Ground state of 6 logarithmic charges on the half-line x > 0 beside 1 fixed charge

6 classical unit charges move on the half-line x > 0, with the pair energy −ln|x − x′|. Each also has the energy U(x) = (1/2)x − ln|x|, from a uniform field and a charge 1 fixed at 0. Find the lowest energy E₀, and how close small clusters come to it from below.

Bounds are rounded outwards (lower ones down, upper ones up). Gaps come from the printed bounds.

With the order fixed, every term is convex, so the energy lies above its tangent plane and a stationary point is that sector's minimum. Following Stieltjes, let y = Π(x − x_i). The force on x_i from the other mobile charges is y″/(2y′), and must equal U′ = 1/2 − 1/x. So xy″ + (−x + 2)y′ vanishes at all 6 zeros of y, and is a multiple of y. The leading power fixes the factor as −6.

The operator acts as x ↦ −x + 2, x² ↦ −2x² + 6x, x³ ↦ −3x³ + 12x², x⁴ ↦ −4x⁴ + 20x³, x⁵ ↦ −5x⁵ + 30x⁴, x⁶ ↦ −6x⁶ + 42x⁵. Matching powers from the top, each coefficient is the one before times −42, −15, −20/3, −3, −6/5, −1/3, so y is proportional to the Laguerre polynomial x⁶ − 42x⁵ + 630x⁴ − 4200x³ + 12600x² − 15120x + 5040, with zeros at 0.528, 1.796, 3.877, 6.919, 11.235, 17.646.

The energy needs only symmetric functions. The discriminant Π(x_i − x_j)² is 2²⁴·3¹⁴·5⁸·7⁵, while |y(0)| = 2⁴·3²·5·7 and Σx = 42. So
E₀ = 21 − 16 ln 2 − 9 ln 3 − 5 ln 5 − 3.5 ln 7,
which lies between −14.835741 and −14.835740.

Cluster bounds, for comparison. Averaging over all subsets of m charges, E is 30/(m(m − 1)) times the mean energy of a subset in the weaker field tU, with t = (m − 1)/5. The same equation gives a subset's minimum. The last column is the gap per pair, relative to the unit coupling.
m | t | polynomial | best positions | minimum | factor | lower bound | gap
2 | 1/5 | x² − 14x + 14 | 1.084, 12.916 | −1.59863 | 15 | −23.980 | 61%
3 | 2/5 | 2x³ − 42x² + 189x − 126 | 0.805, 5.227, 14.968 | −3.87070 | 5 | −19.354 | 30%
4 | 3/5 | 9x⁴ − 252x³ + 2016x² − 4928x + 2464 | 0.667, 3.183, 7.963, 16.187 | −6.856004 | 5/2 | −17.141 | 15%
5 | 4/5 | 32x⁵ − 1120x⁴ + 12880x³ − 57960x² + 94185x − 37674 | 0.584, 2.287, 5.257, 9.847, 17.024 | −10.51878 | 3/2 | −15.779 | 6.3%